Pairing of 30 active electrons in shells of a spherical metal cluster: quasi-spin bounds

Above eleven frozen levels, the model keeps three levels (1i, 3p, 1j) at ε = 0, 0.8, 2.5 (in model units), with room for 13, 3, 15 time-reversed pairs. Of the 30 electrons, two in 3p stay unpaired (seniority 2), and their fixed energy 1.6 is left out. With p_j pairs in level j, and S₊ = Σ S_j₊ creating a pair in any state,
H = 1.6 p₂ + 5 p₃ − G S₊S₋, G = 0.15.
Bound the lowest energy E in this sector.

Bounds are rounded outwards (lower ones down, upper ones up), and the terms that go into them to the safe side. Gaps come from the printed numbers, unless stated otherwise.

Blocking leaves Ω = 13, 1, 15 places for 14 pairs. The levels are quasi-spins 13/2, 1/2, 15/2, with S_j₊S_j₋ = p_j(Ω_j − p_j + 1). The Fermi sea p = (13, 1, 0) gives E ≤ 1.6 − 0.15·(13·1 + 1·1) = −0.5. The total quasi-spin is ≤ 29/2, so its Casimir gives S₊S₋ ≤ 14·16 = 224 and E ≥ 1.6 − 0.15·224 = −32. The state φ that attains 224 fills each level to 14/29, and has energy (14/29)·76.6 − 33.6 ≤ 3.38.

Schur complement. The state φ draws 14 of 29 places without replacement, so its energy variance is (14·15/28)·[377.56/29 − (76.6/29)²] ≤ 45.319. Orthogonal to φ the quasi-spin is ≤ 27/2, so S₊S₋ ≤ 13·15 and H ≥ 1.6 − 0.15·195 = −27.65. With φ's energy rounded down, the lower root of (3.379 − E)(−27.65 − E) = 45.319 gives E ≥ −29.05.

Barta. No off-diagonal element of H is positive, so E is at least the least local energy Hψ/ψ of any ψ > 0. With the amplitude Π x_j^p_j on each placement of the 14 pairs, Hψ/ψ = Σ 2ε_j p_j − G[14 + (Σ p_j/x_j)(Σ (Ω_j − p_j) x_j)]. For x = 1, 1, 0.38, the five lowest of the 28 fillings p and the highest are
(13, 1, 0): 1.6 − 0.15·(14 + 14·5.7) ≥ −12.47
(13, 0, 1): 5 − 0.15·(14 + 15.632·6.32) ≥ −11.92
(0, 0, 14): 70 − 0.15·(14 + 36.8422·14.38) ≥ −11.57
(12, 1, 1): 6.6 − 0.15·(14 + 15.632·6.32) ≥ −10.32
(12, 0, 2): 10 − 0.15·(14 + 17.264·6.94) ≥ −10.08
(5, 1, 8): 41.6 − 0.15·(14 + 27.053·10.66) ≥ −3.76
So E ≥ −12.47.

Cauchy–Schwarz. Here the hole ordering S₊S₋ = S₋S₊ − 1 does better. With weights w = 0.41, 0.07, 0.52 of sum 1, S₋S₊ ≤ Σ S_j₋S_j₊/w_j, so H ≥ Σ f_j(p_j) + 0.15 with convex f_j:
f₁ = −(0.15/0.41)(p + 1)(13 − p), increments −4.02, −3.29, −2.56, −1.83, …, 4.76
f₂ = 1.6 p − (0.15/0.07)(p + 1)(1 − p), increments 3.74
f₃ = 5 p − (0.15/0.52)(p + 1)(15 − p), increments 1.25, 1.83, 2.40, 2.98, …, 9.33
The 14 smallest increments end at 2.98 (next: 3.29) and give p = (10, 0, 4), so E ≥ −12.074 − 2.143 + 4.134 + 0.15 ≥ −9.94.

Two-level pieces. Write H as a sum of two pieces, each with one step of the spectrum and a share of G, so that E is at least the sum of their minima. With q pairs above level k, a piece is tridiagonal in q, for two quasi-spins that Perron–Frobenius makes maximal.
k | piece | quasi-spins | q | lowest ≥
1 | 1.6 q − 0.048 S₊S₋ | 13/2, 8 | 1 to 14 | −1.819
2 | 3.4 q − 0.102 S₊S₋ | 7, 15/2 | 0 to 14 | −5.587
Summing both, E ≥ −7.406.

The projected BCS state (S₁₊ + 0.67 S₂₊ + 0.27 S₃₊)¹⁴|blocked⟩/14! has a squared norm of about 104, the t¹⁴ coefficient of (1 + t)¹³ (1 + 0.4489 t) (1 + 0.0729 t)¹⁵. It has ⟨p⟩ ≈ 10.4, 0.629, 3.02 and, from unrounded values, Σ 2ε_j⟨p_j⟩ ≤ 16.0882 and ⟨S₊S₋⟩ ≥ 154.0993, so E ≤ 16.0882 − 0.15·154.0993 ≤ −7.026. Barta's least and greatest local energies Hψ/ψ for a converged ψ > 0 (28 components, 10 ms) give −7.064 ≤ E ≤ −7.063, with ⟨p⟩ ≈ 10.4, 0.631, 3.01. That upper bound is a gain of 6.563 on the sea, of which this projected state misses 0.56%.

The column G = 0.15 gives the gap from each lower bound above to −7.063, as a share of that gain. The other two use their own gains, and retuned, unrounded bounds.
method | G = 0.0375 | G = 0.15 | G = 0.6 | time
Casimir | 9932% | 380% | 35% | <1 ms
Schur | 10170% | 335% | 19% | <1 ms
Barta | 973% | 82% | 2.3% | 30 ms
Cauchy–Schwarz | 0.39% | 44% | 18% | 40 ms
two-level pieces | 63% | 5.2% | 0.084% | 8 ms